Slowest relaxation of a stirred mixture of 3 species

N particles react by
A + B ⇌ A + C, k = 1 forward, 1 back
A + C ⇌ B + C, k = 1 forward, 3 back
2B ⇌ B + C, k = 1 forward, 1 back
at rates k·nn′/N, or k·n(n − 1)/N for like reactants. Bound the master equation's least nonzero decay rate Δ, over all compositions, as N → ∞.

All bounds are rounded outwards (lower ones down, upper ones up). The percentage width comes from the printed bounds.

Write dp/dt = −Hp/N. Detailed balance holds at A:B:C = 3:1:1, so H is similar to a sum of positive terms hᵢⱼ, one for each pair of particles. Two particles: H = [[1,−1,0,0], [−1,2,0,−3], [0,0,2,−1], [0,−1,−2,4]] on AB,AC,BB,BC; and H = 0 on any other pair. So a pair term has norm at most 5.491.

Upper bounds. The fractions obey a′ = −ac + 3bc, b′ = −ab + 2ac − b² − 2bc, c′ = ab − ac + b² − bc. Near an equilibrium, linear observables are eigenfunctions up to an error of order 1/√N, so each nonzero eigenvalue x of the linearized dynamics is at least Δ. Among the species present, its matrix is minus the Jacobian. For absent species it is instead minus the rate matrix of one such particle in that background, which counts as lost when a reaction leaves two of them. For example, by composition A:B:C,
1:0:0 has [[0,0,0], [0,1,−1], [0,−1,2]], x(x² − 3x + 1) = 0, so Δ ≤ (3 − √5)/2 ≤ 0.3820.
0:0:1 has [[2,−3,0], [−1,4,0], [0,0,0]], x(x − 1)(x − 5) = 0, so Δ ≤ 1.
3:1:1 has [[1,−3,0], [−1,7,−4], [0,−4,4]]/5, x(5x − 2)(x − 2) = 0, so Δ ≤ 2/5.

Lower bounds. H² sums products of pair terms that coincide (≥ 0), share one particle (T) or are disjoint (R ≥ 0). If T + tR ≥ κH for n particles and some fixed t, averaging over the n-subsets of N particles gives T + tR(n − 3)/(N − 3) ≥ κH(N − 2)/(n − 2). For large N the left side is at most H², so Δ ≥ κ/(n − 2). For n = 3, κ is the least generalized eigenvalue away from the zero mode. On the class of connected states on which H acts:
AAB,AAC,ABB,ABC,ACC,BBB,BBC,BCC: H = [[2,−2,0,0,0,0,0,0], [−2,4,0,−3,0,0,0,0], [0,0,4,−2,0,0,0,0], [0,−2,−4,7,−2,0,−6,0], [0,0,0,−1,4,0,0,−6], [0,0,0,0,0,6,−2,0], [0,0,0,−1,0,−6,10,−2], [0,0,0,0,−2,0,−2,8]], T = [[4,−6,0,3,0,0,0,0], [−6,10,6,−15,6,0,18,0], [0,2,14,−13,4,0,6,0], [2,−10,−26,40,−16,18,−66,18], [0,2,4,−8,14,0,12,−36], [0,0,0,1,0,30,−20,4], [0,2,2,−11,4,−60,74,−24], [0,0,0,3,−12,12,−24,38]], 12κ⁷ − 268κ⁶ + 2202κ⁵ − 8066κ⁴ + 11112κ³ + 5414κ² − 25341κ + 14076 = 0, κ = −1.293
That proves nothing.

Lower bounds on Δ as n grows. Knabe's version uses only the n-particle gap ε and the pair term's norm, and the other columns are κ/(n − 2):
n | largest matrix | gap ε of H ≥ | Knabe (ε − 5.491)/(n − 2) | t = 0 | t = 1 | t = 100 | seconds
3 | 8 | 1.232 | none | fails (≈ −1.3) | fails (≈ −1.3) | fails (≈ −1.3) | 0.01
4 | 13 | 1.401 | none | fails (≈ −0.79) | fails (≈ −0.66) | fails (≈ −0.17) | 0.01
5 | 19 | 1.574 | none | fails (≈ −0.58) | fails (≈ −0.42) | 0.0764 | 0.02
7 | 34 | 1.902 | none | fails (≈ −0.39) | fails (≈ −0.21) | 0.206 | 0.02
10 | 64 | 2.462 | none | fails (≈ −0.26) | fails (≈ −0.076) | 0.292 | 0.03
15 | 134 | 3.722 | none | fails (≈ −0.16) | 0.0449 | 0.357 | 0.09
25 | 349 | 7.365 | 0.0814 | fails (≈ −0.074) | 0.182 | 0.3791 | 0.7

So 0.3791 ≤ Δ ≤ 0.3820, a width of 0.76% of the upper bound. A worst state (uncertified) at n = 25, t = 100 has mean composition 96:3:1%, against 100:0:0% for the best equilibrium above.